Two atoms in a one-dimensional trap with a point barrier

Atoms A and B of masses 2 and 3 move on a continuous line, each in a harmonic trap with ħ = ω = 1, at whose centre sits a fixed point barrier C. Pairs repel by gδ(x − x′), with g(AB) = 5, g(AC) = 3 and g(BC) = 0.5. E is the second level of odd parity.

Bounds are rounded outwards (lower ones down, upper ones up). Gaps come from the printed numbers.

In mass-scaled coordinates this is a plane oscillator, where a pair of reduced mass μ makes a δ line of strength γ = g√μ: 5√(6/5) = 5.4772 for AB, 3√2 = 4.2426 for AC and 0.5√3 = 0.86603 for BC. Each ordering fills a wedge of angle φ, with cos²φ = (6/5) × 2/2² = 3/5 (39.232°) for BAC, cos²φ = (6/5) × 3/3² = 2/5 (50.768°) for ABC and φ = 90° for ACB. Free levels are 2, 2, 4, 4, 4, 4, 6, 6, …, and hard cores on all three pairs give 1 + 180°/50.768° in ABC, so 2 ≤ E ≤ 4.546.

In the free states with (1, 0) and (0, 1) quanta along and across AB, √π V = 5.4772 × [[1, 0], [0, 0]] + 4.2426 × [[3/5, 0.4899], [0.4899, 2/5]] + 0.86603 × [[2/5, −0.4899], [−0.4899, 3/5]] ≈ [[8.369, 1.654], [1.654, 2.217]], with eigenvalues 1.801 and 8.785, so first order estimates 2 + 8.785/√π = 6.956, beyond even the hard-core value.

Weinstein weakens each line by letting it act on only n Hermite modes. With G their free resolvent, each negative eigenvalue of 1/γ + G(ε) is a level lifted above ε. Take ε = 3.4 and the mode x exp(−x²/2), which leaves 1.9 for the motion across. On one line G = Γ(−0.7)/2Γ(−0.2) = 0.36708. Between lines whose directions differ by θ, √π G = Σⱼ C(2j, j) 4⁻ʲ cos²ʲ⁻¹θ (cos²θ − 2j sin²θ)/(2j + 2 − ε):
AB and AC, θ = 39.232°: √(3/5) × [−1/1.4 − (1/10)/0.6 − (9/40)/2.6 − (81/400)/4.6 − (2457/16000)/6.6 + …], so the whole series gives G = −0.46468
AB and BC, θ = 50.768°: √(2/5) × [−1/1.4 − (2/5)/0.6 − (3/10)/2.6 − (4/25)/4.6 − (77/1000)/6.6 + …], so G = −0.55281
AC and BC, θ = 180° − 90.000°: G = 0 at a right angle.
On AB, AC and BC, 1/γ + G = [[0.18257 + 0.36708, −0.46468, −0.55281], [−0.46468, 0.23570 + 0.36708, 0], [−0.55281, 0, 1.15470 + 0.36708]], with eigenvalues −0.0055, 0.874 and 1.81. Of two free levels under 3.4, one can stay, so E ≥ 3.4. At 3.45, [[0.609, −0.462, −0.567], [−0.462, 0.662, 0], [−0.567, 0, 1.581]] lifts zero of two, too few.

Rayleigh–Ritz with polynomials in each wedge's polar coordinates gives upper bounds. Gaps are relative to the shift from 2, about 1.58.
n | trial functions | lower | upper | gap | time
1 | 6 | 3.40 | 4.51 | 70% | 0.11 s
2 | 18 | 3.574 | 3.617 | 2.7% | 0.13 s
4 | 60 | 3.58059 | 3.58117 | 0.037% | 0.16 s
8 | 126 | 3.581047 | 3.581112 | 0.0041% | 0.25 s
16 | 270 | 3.5811017 | 3.5811110 | 0.00059% | 0.55 s
32 | 432 | 3.5811094 | 3.5811110 | 0.00010% | 1.4 s
So 3.5811094 ≤ E ≤ 3.5811110. Eight modes give 2.765 without AB (whose trial ⟨V⟩ is 0.149), 3.104 without AC (whose trial ⟨V⟩ is 0.094) and 3.367 without BC (whose trial ⟨V⟩ is 0.196).

The same methods enclose the other low levels of this symmetry.
level | free | bounds (lower at n = 8) | all cores hard
lowest | 2 | [2.497641, 2.497679] | 1 + 180°/90.000° ≈ 3.000 in ACB
third | 4 | [4.44820, 4.44831] | 3 + 180°/90.000° ≈ 5.000 in ACB
fourth | 4 | [4.681821, 4.681824] | 1 + 360°/90.000° ≈ 5.000 in ACB
fifth | 4 | [4.967572, 4.967581] | 1 + 180°/39.232° ≈ 5.588 in BAC
sixth | 4 | [5.51864, 5.51894] | 3 + 180°/50.768° ≈ 6.546 in ABC

Scaling all couplings:
g(AB), g(AC), g(BC) | lower at n = 16 | upper
0.5, 0.3, 0.05 | 2.4269386 | 2.4269393
2.5, 1.5, 0.25 | 3.2474535 | 3.2474614
10, 6, 1 | 3.8740810 | 3.8740897
50, 30, 5 | 4.3759991 | 4.3760014